A lower bound worked in full for triplet borylcarbene (H₂BCH), (4e, 4o)

The model geometry, chosen for the triplet, is planar Cs, with these bond lengths in Å: B–C 1.51; C–H1 1.09; B–H2 1.21; B–H3 1.20. Angles: H2–B–C 120°, H3–B–C 121°, H1–C–B 145°. Dihedral: H2–B–C–H1 0°. H is the Coulomb Hamiltonian of 4 electrons in the 4 natural orbitals of a ³A″ CASSCF/cc-pVDZ solution, with 5 inner orbitals (5 a′) kept full.

Orbitals (Cs labels; main atomic weights):
1 (a′): σ(C–H1); H1 1s 43%, C 2p 37%
2 (a″): π(B–C); C 2p 82%, B 2p 17%
3 (a′): on C; C 2p 86%, C 2s 8%
4 (a′): σ*(C–H1); H1 1s 54%, C 2p 24%

With E_pq = Σ_σ a†_pσ a_qσ, and leaving out the constant energy of the nuclei and inner orbitals, H = Σ h_pq E_pq + ½ Σ (pq|rs)(E_pq E_rs − δ_qr E_ps). The integrals below, rounded to whole millihartrees (mEh), define this finite model, whose lower bounds say nothing about the continuum. Those not related to them by permutation symmetry are zero.
h₁₁ = −2268, h₂₂ = −1696, h₃₃ = −1760, h₄₄ = −1374, h₁₃ = 32, h₁₄ = −174, h₃₄ = 9
(11|11) = 695, (22|22) = 491, (33|33) = 571, (44|44) = 688, (11|22) = 438, (11|33) = 469, (11|44) = 662, (22|33) = 464, (22|44) = 438, (33|44) = 464
(12|12) = 33, (13|13) = 41, (14|14) = 160, (23|23) = 28, (24|24) = 23, (34|34) = 28
(11|13) = 14, (11|14) = 2, (11|34) = −19, (12|23) = −9, (12|24) = 23, (13|14) = −18, (13|22) = −9, (13|33) = −34, (13|34) = 21, (13|44) = 23, (14|22) = 94, (14|33) = 98, (14|34) = 25, (14|44) = −19, (22|34) = 10, (23|24) = −5, (33|34) = −2, (34|44) = −13

Enclose its lowest triplet energy E by a trial state and a certificate short enough to check.

Energy bounds are rounded outwards (lower ones down, upper ones up), and floors on eigenvalues and the certificate's constant are rounded down. Gaps come from the printed energies.

The determinant Φ with occupations |2110⟩ and parallel open spins has E₀ = 2h₁₁ + h₂₂ + h₃₃ + (11|11) + 2(11|22) + 2(11|33) + (22|33) − (12|12) − (13|13) − (23|23) = −5121. These orthogonal functions have its spin:
E₄₁²Φ/2, with coupling to Φ (14|14) = 160, lies −2h₁₁ + 2h₄₄ − (11|11) + (44|44) − 2(11|22) − 2(11|33) + 2(22|44) + 2(33|44) + (12|12) + (13|13) − (24|24) − (34|34) = 1794 above it
E₄₂E₂₁Φ, with squared norm 2 and coupling to Φ h₁₄ + (11|14) + (12|24) + (14|22) + (14|33) = 43
E₃₁E₄₃Φ, with squared norm 2 and coupling to Φ −h₁₄ − (11|14) + (12|24) + 2(13|34) − (14|22) − (14|33) = 45
E₄₁E₄₃Φ, with coupling to Φ (14|34) = 25
On Φ and these, H − E₀ has the lower triangle [0; 160, 1794; 43, −68, 1631; 45, −20, −127, 1703; 25, −53, 15, −31, 1519]. The coefficients 1, −0.09, −0.03, −0.03, −0.02 give E ≤ −5121 − 17.8542/1.0121 ≤ −5138.64. Full CI, which is numerically exact, gives E ≤ −5138.908, so the correlation energy E₀ − E is 17.908 mEh.

On 4 electrons, H is a sum over pairs of K = (h + h′)/3 + v, where h and h′ act on the pair's two electrons and v is their repulsion. A triplet has on average 2 singlet and 4 triplet pairs. Each costs at least K's lowest eigenvalue for its spin (the D condition). The normalized pair 11 has 2×(−2268)/3 + 695 = −817.0, and 12 has (−2268 − 1696)/3 + 438 ± 33. Here are K's blocks, as rounded lower triangles, each with a floor on its eigenvalues that was proved by exact elimination.
Singlet 11, 13, 14, 22, 33, 34, 44: [−817.0; 34.9, −832.7; −79.2, −34.0, −392.0; 33.0, −12.7, 32.5, −639.7; 41.0, −33.0, 29.7, 28.0, −602.3; −25.5, 61.0, 58.7, −7.1, 1.4, −552.7; 160.0, 35.4, −108.9, 23.0, 28.0, −14.1, −228.0] ≥ −894.0
Singlet 12, 23, 24: [−850.3; −7.3, −660.0; 59.0, 8.0, −562.3] ≥ −862.4
Triplet 12, 23, 24: [−916.3; −10.7, −716.0; −13.0, 18.0, −608.3] ≥ −917.4
Triplet 13, 14, 34: [−914.7; 2.0, −712.0; −19.0, 8.7, −608.7] ≥ −916.0
So E ≥ −2×894.0 − 4×917.4 = −5457.6, a gap of 1780% of the correlation energy.

Holes give the Q condition. The full shell has the Fock elements F₁₁ = −2268 + 695 + 2×438 − 33 + 2×469 − 41 + 2×662 − 160 = 1331, F₂₂ = −1696 + 491 + 2×438 − 33 + 2×464 − 28 + 2×438 − 23 = 1391, F₃₃ = −1760 + 571 + 2×469 − 41 + 2×464 − 28 + 2×464 − 28 = 1508, F₄₄ = −1374 + 688 + 2×662 − 160 + 2×438 − 23 + 2×464 − 28 = 2231, F₁₃ = 24, F₁₄ = 149 and F₃₄ = −1, and the energy tr(h + F) = −637. Its 4 holes have −F for h and the same repulsion, and form 2 singlet and 4 triplet pairs.
Singlet 11, 13, 14, 22, 33, 34, 44: [−192.3; 8.5, −436.3; −67.4, −36.7, −365.3; 33.0, −12.7, 32.5, −436.3; 41.0, −59.4, 29.7, 28.0, −434.3; −25.5, 69.3, 40.0, −7.1, −2.4, −754.3; 160.0, 35.4, −97.1, 23.0, 28.0, −17.9, −799.3] ≥ −857.2
Singlet 12, 23, 24: [−436.3; −26.0, −474.3; 67.3, 5.3, −746.3] ≥ −760.8
Triplet 12, 23, 24: [−502.3; 8.0, −530.3; −21.3, 15.3, −792.3] ≥ −794.9
Triplet 13, 14, 34: [−518.3; −0.7, −685.3; −27.3, −10.0, −810.3] ≥ −813.7
So E ≥ −637 − 2×857.2 − 4×813.7 = −5606.2, a gap of 2609%.

Subtracting squares first does better. Let γ_pq = ⟨E_pq⟩ and Γ_pq,rs = Σ_στ ⟨a†_pσ a†_qτ a_sτ a_rσ⟩ = Γ_qp,sr = Γ_rs,pq in a real state, so that ⟨H⟩ = Σ h_pq γ_pq + ½ Σ (pr|qs) Γ_pq,rs. ‖B‖² is ⟨B†B⟩ summed over any spin components, P†_pq = a†_p↑a†_q↓ + a†_q↑a†_p↓ (one term if p = q), and σ_pq = a†_p σ a_q with Pauli's matrices.
s₁ = ‖P†₁₄ − 0.27P†₁₁ − 0.03P†₄₄‖² = 2.0738 − 1.0729γ₁₁ − 1.0009γ₄₄ + 0.6γ₁₄ + 0.03645Γ₁₁,₁₁ + Γ₁₄,₁₄ + Γ₁₄,₄₁ + 0.00045Γ₄₄,₄₄ − 0.54Γ₁₁,₁₄ + 0.0081Γ₁₁,₄₄ − 0.06Γ₁₄,₄₄
s₂ = ‖P†₁₁ + 0.1P†₄₄ − 0.07P†₃₄‖² = 1.0198 − γ₁₁ − 0.0049γ₃₃ − 0.0149γ₄₄ + 0.014γ₃₄ + 0.5Γ₁₁,₁₁ + 0.0049Γ₃₄,₃₄ + 0.0049Γ₃₄,₄₃ + 0.005Γ₄₄,₄₄ − 0.14Γ₁₁,₃₄ + 0.1Γ₁₁,₄₄ − 0.014Γ₃₄,₄₄
s₃ = ‖E₁₂ − 0.15E₂₃ − 0.12E₃₂ + 0.09E₄₂‖² = 1.0225γ₂₂ + 0.0225γ₃₃ + Γ₁₂,₂₁ + 0.0369Γ₂₃,₃₂ + 0.0081Γ₂₄,₄₂ − 0.24Γ₁₂,₂₃ + 0.18Γ₁₂,₂₄ − 0.3Γ₁₃,₂₂ + 0.036Γ₂₂,₃₃ − 0.027Γ₂₂,₃₄ − 0.0216Γ₂₃,₄₂
s₄ = ‖P†₃₃ − 0.57P†₁₃ − 0.06P†₃₄‖² = 1.657 − 0.3249γ₁₁ − 1.3285γ₃₃ − 0.0036γ₄₄ + 1.14γ₁₃ − 0.0684γ₁₄ + 0.12γ₃₄ + 0.3249Γ₁₃,₁₃ + 0.3249Γ₁₃,₃₁ + 0.5Γ₃₃,₃₃ + 0.0036Γ₃₄,₃₄ + 0.0036Γ₃₄,₄₃ − 1.14Γ₁₃,₃₃ + 0.0684Γ₁₃,₃₄ + 0.0684Γ₁₃,₄₃ − 0.12Γ₃₃,₃₄
s₅ = ‖P†₁₁ + 0.79P†₁₃ + 0.15P†₄₄‖² = 2.2707 − 1.6241γ₁₁ − 0.6241γ₃₃ − 0.0225γ₄₄ − 1.58γ₁₃ + 0.5Γ₁₁,₁₁ + 0.6241Γ₁₃,₁₃ + 0.6241Γ₁₃,₃₁ + 0.01125Γ₄₄,₄₄ + 1.58Γ₁₁,₁₃ + 0.15Γ₁₁,₄₄ + 0.237Γ₁₃,₄₄
s₆ = ‖E₁₃ − 0.3E₁₄ + 0.07E₄₃‖² = 1.0049γ₃₃ + 0.09γ₄₄ − 0.6γ₃₄ + Γ₁₃,₃₁ + 0.09Γ₁₄,₄₁ + 0.0049Γ₃₄,₄₃ + 0.14Γ₁₃,₃₄ − 0.6Γ₁₃,₄₁ − 0.042Γ₁₃,₄₄
s₇ = ‖E₂₃ − 0.79E₂₄ − 0.09E₂₁‖² = 0.0081γ₁₁ + γ₃₃ + 0.6241γ₄₄ − 0.18γ₁₃ + 0.1422γ₁₄ − 1.58γ₃₄ + 0.0081Γ₁₂,₂₁ + Γ₂₃,₃₂ + 0.6241Γ₂₄,₄₂ − 0.18Γ₁₂,₂₃ + 0.1422Γ₁₂,₂₄ − 1.58Γ₂₃,₄₂
s₈ = ‖P†₃₃ + 0.87P†₂₂ + 0.63P†₁₁ + 0.07P†₄₄‖² = 2.1587 − 0.3969γ₁₁ − 0.7569γ₂₂ − γ₃₃ − 0.0049γ₄₄ + 0.19845Γ₁₁,₁₁ + 0.37845Γ₂₂,₂₂ + 0.5Γ₃₃,₃₃ + 0.00245Γ₄₄,₄₄ + 0.5481Γ₁₁,₂₂ + 0.63Γ₁₁,₃₃ + 0.0441Γ₁₁,₄₄ + 0.87Γ₂₂,₃₃ + 0.0609Γ₂₂,₄₄ + 0.07Γ₃₃,₄₄
s₉ = ‖σ₁₄ − 0.1σ₄₁ − 0.04σ₂₂ − 0.04σ₃₃‖² = 0.03γ₁₁ + 0.0048γ₂₂ + 0.0048γ₃₃ + 3γ₄₄ − 2.02Γ₁₄,₁₄ − 1.01Γ₁₄,₄₁ − 0.0048Γ₂₂,₂₂ − 0.0032Γ₂₃,₂₃ − 0.0064Γ₂₃,₃₂ − 0.0048Γ₃₃,₃₃ + 0.6Γ₁₁,₄₄ + 0.144Γ₁₂,₂₄ + 0.072Γ₁₂,₄₂ + 0.144Γ₁₃,₃₄ + 0.072Γ₁₃,₄₃
s₁₀ = ‖P†₂₂ − 0.78P†₃₃ − 0.15P†₁₁ − 0.02P†₄₄‖² = 1.6313 − 0.0225γ₁₁ − γ₂₂ − 0.6084γ₃₃ − 0.0004γ₄₄ + 0.01125Γ₁₁,₁₁ + 0.5Γ₂₂,₂₂ + 0.3042Γ₃₃,₃₃ + 0.0002Γ₄₄,₄₄ − 0.15Γ₁₁,₂₂ + 0.117Γ₁₁,₃₃ + 0.003Γ₁₁,₄₄ − 0.78Γ₂₂,₃₃ − 0.02Γ₂₂,₄₄ + 0.0156Γ₃₃,₄₄

In ⟨H⟩ − 265.2s₁ − 221.1s₂ − 66s₃ − 42.8s₄ − 29s₅ − 41s₆ − 37.6s₇ − 60s₈ − 148s₉ − 17s₁₀, these coefficients change:
constant: −2.0738×265.2 − 1.0198×221.1 − 1.657×42.8 − 2.2707×29 − 2.1587×60 − 1.6313×17 ≥ −1069.48
γ₁₁: −2268 + 1.0729×265.2 + 221.1 + 0.3249×42.8 + 1.6241×29 − 0.0081×37.6 + 0.3969×60 − 0.03×148 + 0.0225×17 ≈ −1681.91
γ₂₂: −1696 − 1.0225×66 + 0.7569×60 − 0.0048×148 + 17 ≈ −1701.78
γ₃₃: −1760 + 0.0049×221.1 − 0.0225×66 + 1.3285×42.8 + 0.6241×29 − 1.0049×41 − 37.6 + 60 − 0.0048×148 + 0.6084×17 ≈ −1694.61
γ₄₄: −1374 + 1.0009×265.2 + 0.0149×221.1 + 0.0036×42.8 + 0.0225×29 − 0.09×41 − 0.6241×37.6 + 0.0049×60 − 3×148 + 0.0004×17 ≈ −1575.32
γ₁₃: 64 − 1.14×42.8 + 1.58×29 + 0.18×37.6 ≈ 67.8
γ₁₄: −348 − 0.6×265.2 + 0.0684×42.8 − 0.1422×37.6 ≈ −509.54
γ₃₄: 18 − 0.014×221.1 − 0.12×42.8 + 0.6×41 + 1.58×37.6 ≈ 93.78
Γ₁₁,₁₁: 347.5 − 0.03645×265.2 − 0.5×221.1 − 0.5×29 − 0.19845×60 − 0.01125×17 ≈ 200.69
Γ₁₂,₂₁: 33 − 66 − 0.0081×37.6 ≈ −33.3
Γ₁₃,₁₃: 469 − 0.3249×42.8 − 0.6241×29 ≈ 437
Γ₁₃,₃₁: 41 − 0.3249×42.8 − 0.6241×29 − 41 ≈ −32
Γ₁₄,₁₄: 662 − 265.2 + 2.02×148 = 695.76
Γ₁₄,₄₁: 160 − 265.2 − 0.09×41 + 1.01×148 = 40.59
Γ₂₂,₂₂: 245.5 − 0.37845×60 + 0.0048×148 − 0.5×17 ≈ 215
Γ₂₃,₂₃: 464 + 0.0032×148 ≈ 464.47
Γ₂₃,₃₂: 28 − 0.0369×66 − 37.6 + 0.0064×148 ≈ −11.09
Γ₂₄,₄₂: 23 − 0.0081×66 − 0.6241×37.6 ≈ −1
Γ₃₃,₃₃: 285.5 − 0.5×42.8 − 0.5×60 + 0.0048×148 − 0.3042×17 ≈ 229.64
Γ₃₄,₃₄: 464 − 0.0049×221.1 − 0.0036×42.8 ≈ 462.76
Γ₃₄,₄₃: 28 − 0.0049×221.1 − 0.0036×42.8 − 0.0049×41 ≈ 26.56
Γ₄₄,₄₄: 344 − 0.00045×265.2 − 0.005×221.1 − 0.01125×29 − 0.00245×60 − 0.0002×17 ≈ 342.3
Γ₁₁,₁₃: 28 − 1.58×29 = −17.82
Γ₁₁,₁₄: 4 + 0.54×265.2 ≈ 147.21
Γ₁₁,₂₂: 33 − 0.5481×60 + 0.15×17 ≈ 2.66
Γ₁₁,₃₃: 41 − 0.63×60 − 0.117×17 ≈ 1.21
Γ₁₁,₃₄: −36 + 0.14×221.1 ≈ −5.05
Γ₁₁,₄₄: 160 − 0.0081×265.2 − 0.1×221.1 − 0.15×29 − 0.0441×60 − 0.6×148 − 0.003×17 ≈ 39.89
Γ₁₂,₂₃: −18 + 0.24×66 + 0.18×37.6 ≈ 4.61
Γ₁₂,₂₄: 46 − 0.18×66 − 0.1422×37.6 − 0.144×148 ≈ 7.46
Γ₁₂,₄₂: 188 − 0.072×148 ≈ 177.34
Γ₁₃,₂₂: −18 + 0.3×66 = 1.8
Γ₁₃,₃₃: −68 + 1.14×42.8 ≈ −19.21
Γ₁₃,₃₄: 42 − 0.0684×42.8 − 0.14×41 − 0.144×148 ≈ 12.02
Γ₁₃,₄₁: −36 + 0.6×41 = −11.4
Γ₁₃,₄₃: 196 − 0.0684×42.8 − 0.072×148 ≈ 182.42
Γ₁₃,₄₄: 50 − 0.237×29 + 0.042×41 ≈ 44.85
Γ₁₄,₄₄: −38 + 0.06×265.2 ≈ −22.09
Γ₂₂,₃₃: 28 − 0.036×66 − 0.87×60 + 0.78×17 ≈ −13.32
Γ₂₂,₃₄: −10 + 0.027×66 ≈ −8.22
Γ₂₂,₄₄: 23 − 0.0609×60 + 0.02×17 ≈ 19.69
Γ₂₃,₄₂: −10 + 0.0216×66 + 1.58×37.6 ≈ 50.83
Γ₃₃,₃₄: −4 + 0.12×42.8 ≈ 1.14
Γ₃₃,₄₄: 28 − 0.07×60 − 0.0156×17 ≈ 23.53
Γ₃₄,₄₄: −26 + 0.014×221.1 ≈ −22.9
Sharing each, unrounded, among its equal moments gives new integrals, and a new K.
Singlet 11, 13, 14, 22, 33, 34, 44: [−719.90; 3.38, −720.52; −16.01, −9.07, −349.39; 2.66, 1.27, 32.53, −704.51; 1.21, 2.40, 29.70, −13.32, −670.46; −3.57, 12.30, 59.30, −5.81, 22.91, −600.65; 39.89, 31.71, −135.72, 19.69, 23.53, 5.91, −365.61] ≥ −724.76
Singlet 12, 23, 24: [−723.20; 4.60, −678.75; 7.48, 51.05, −655.37] ≥ −724.14
Triplet 12, 23, 24: [−656.59; 0.00, −656.57; −0.02, 0.21, −653.36] ≥ −656.60
Triplet 13, 14, 34: [−656.51; 2.33, −430.57; −0.27, 9.30, −653.77] ≥ −656.59
So E ≥ −1069.48 − 2×724.76 − 4×656.60 = −5145.40, a gap of 36%, and with the short trial state −5145.40 ≤ E ≤ −5138.64.

What each square buys, with the weights optimized afresh each time:
square | E ≥ with those up to it | E ≥ with all but it
s₁ | −5401 | −5190.8
s₂ | −5328.6 | −5287.9
s₃ | −5301.6 | −5269.7
s₄ | −5227.5 | −5182.0
s₅ | −5211.3 | −5186.9
s₆ | −5191.9 | −5176.3
s₇ | −5174.6 | −5169.4
s₈ | −5156.7 | −5168.0
s₉ | −5146.4 | −5156.7
s₁₀ | −5144.6 | −5146.4

A semidefinite program over all squares of aa, a†a† and a†a (DQG) certifies −5140.278 (a gap of 7.7%, in 0.02 s). Adding T1 and T2′, the sums of two squares of cubic operators whose three-electron terms cancel, gives −5138.909 (exact but for rounding).